Is there a gap in a qutrit chain with the moves 01 ↔ 10 and 12 ↔ 21?

Each site of an infinite chain has the states |0⟩, |1⟩, |2⟩, and H = Σhᵢ, where hᵢ acts on 2 consecutive sites as P₁ + 2P₂ + P₃, with orthogonal projectors on
P₁: |01⟩ − 3|10⟩
P₂: 2|12⟩ − |21⟩
P₃: the span of |20⟩, |22⟩
Bound Δ, the infimum of the positive spectrum over all finite defects and domain walls between zero-energy states.

All bounds are rounded outwards (lower ones down, upper ones up). The percentage after “at least” comes from the printed bounds, and is rounded down.

The moves conserve the counts N(1) and N(2). Up to period 3, the repeating patterns on which no term acts are 0 and 1.

Upper bounds. H maps a finite defect in such patterns only to other shapes and positions of it, and any positive level among these is at least Δ (z is the Bloch phase per step, tried at ±1). A search of hundreds of defects for low levels gave this example:
- …000 1 000… only hops, in steps of 1. On it 10H = 10 − 3z − 3z⁻¹. At z = 1 this is 2/5.

On 3 sites, h₁+h₂ splits the strings on which it acts into connected classes:
001 010 100 (and 1 more with this spectrum): [[1,−3,0], [−3,10,−3], [0,−3,9]]/10, eigenvalues 0, 7/10, 13/10
012 021 102: [[17,−8,−3], [−8,4,0], [−3,0,9]]/10, characteristic polynomial x(25x² − 75x + 46), eigenvalues 0, (15 − √41)/10, (15 + √41)/10
020 (and 3 more with this spectrum): 1
112 121 211: [[8,−4,0], [−4,10,−4], [0,−4,2]]/5, eigenvalues 0, 6/5, 14/5
120 201 210: [[26,0,−8], [0,11,−3], [−8,−3,13]]/10, characteristic polynomial 50x³ − 250x² + 347x − 139, eigenvalues 0.722, 1.29, 2.99
122 212 221: [[13,−4,0], [−4,10,−4], [0,−4,7]]/5, characteristic polynomial (x − 2)(25x² − 100x + 59), eigenvalues (10 − √41)/5, 2, (10 + √41)/5
220 (and 1 more with this spectrum): 2

Lower bounds. Let εₘ be the least nonzero level of m consecutive terms with open ends. Terms more than 1 apart commute, so their products are ≥ 0, and ‖h‖ ≤ 2. Squaring the block and adding its translates, as Knabe did, then gives Δ ≥ (mεₘ − 2)/(m − 1). Gosset and Mozgunov's weights j(m + 1 − j) on the terms give (ε₇ − 1/6) at m = 7. A semidefinite program also finds a γ for which H² − γH splits into positive m-term pieces and positive distant products, so Δ ≥ γ.
m | largest matrix | εₘ ≥ | in the class of | Knabe | Gosset–Mozgunov | unknowns in the program | γ | seconds
2 | 3 | 7/10 | 001 | none | none | 4 | 0.399999 | 0.03
3 | 6 | 0.5757 | 0001 | none | none | – | not run | 0.02
4 | 10 | 0.5145 | 00001 | 0.0193 | 0.136 | – | not run | 0.05
5 | 20 | 0.4803 | 000001 | 0.100 | 0.212 | – | not run | 0.1
6 | 35 | 0.4594 | 0000001 | 0.151 | 0.254 | – | not run | 0.3
7 | 70 | 0.4456 | 00000001 | 0.186 | 0.278 | – | not run | 0.7

A short certificate, checked exactly, is M = {h₁,h₂} + ΣᵢΣ_P aᵢ(P) g(P) Pᵢ ≥ 0, where h = Σg(P) P:
projector | g | a₁, a₂ | g − Σa
P₁ | 1 | 3/10, 3/10 | 2/5
P₂ | 2 | 4/5, 4/5 | 2/5
P₃ | 1 | 1/2, 1/10 | 2/5
The anticommutators have total weight 1 at distance 1, as in H², and farther terms commute and have products ≥ 0. So the translates of M add up to at most H² − (2/5)H, and Δ ≥ 2/5. On each class of connected states on which a term acts, M is
001 010 100 (and 1 more with this spectrum): [[3,−12,9], [−12,48,−36], [9,−36,27]]/100, eigenvalues 0 (×2), 39/50
012 021 102: [[163,−72,−57], [−72,32,24], [−57,24,27]]/100, characteristic polynomial x(1250x² − 2775x + 184), eigenvalues 0, 0.0684, 2.15
020 (and 1 more with this spectrum): 1/10
112 121 211: [[32,−48,16], [−48,72,−24], [16,−24,8]]/25, eigenvalues 0 (×2), 112/25
120 201 210: [[458,24,−216], [24,73,−51], [−216,−51,131]]/100, eigenvalues 0.0471, 0.879, 5.69
122 212 221: [[229,−136,32], [−136,144,−88], [32,−88,81]]/50, characteristic polynomial 500x³ − 4540x² + 7185x − 72, eigenvalues 0.0101, 2.03, 7.04
200 (and 1 more with this spectrum): 1/2
220 (and 1 more with this spectrum): 13/5

The certificate meets the defect's level, so Δ = 2/5 exactly. The level ε₇ exceeds Δ by at least 11%.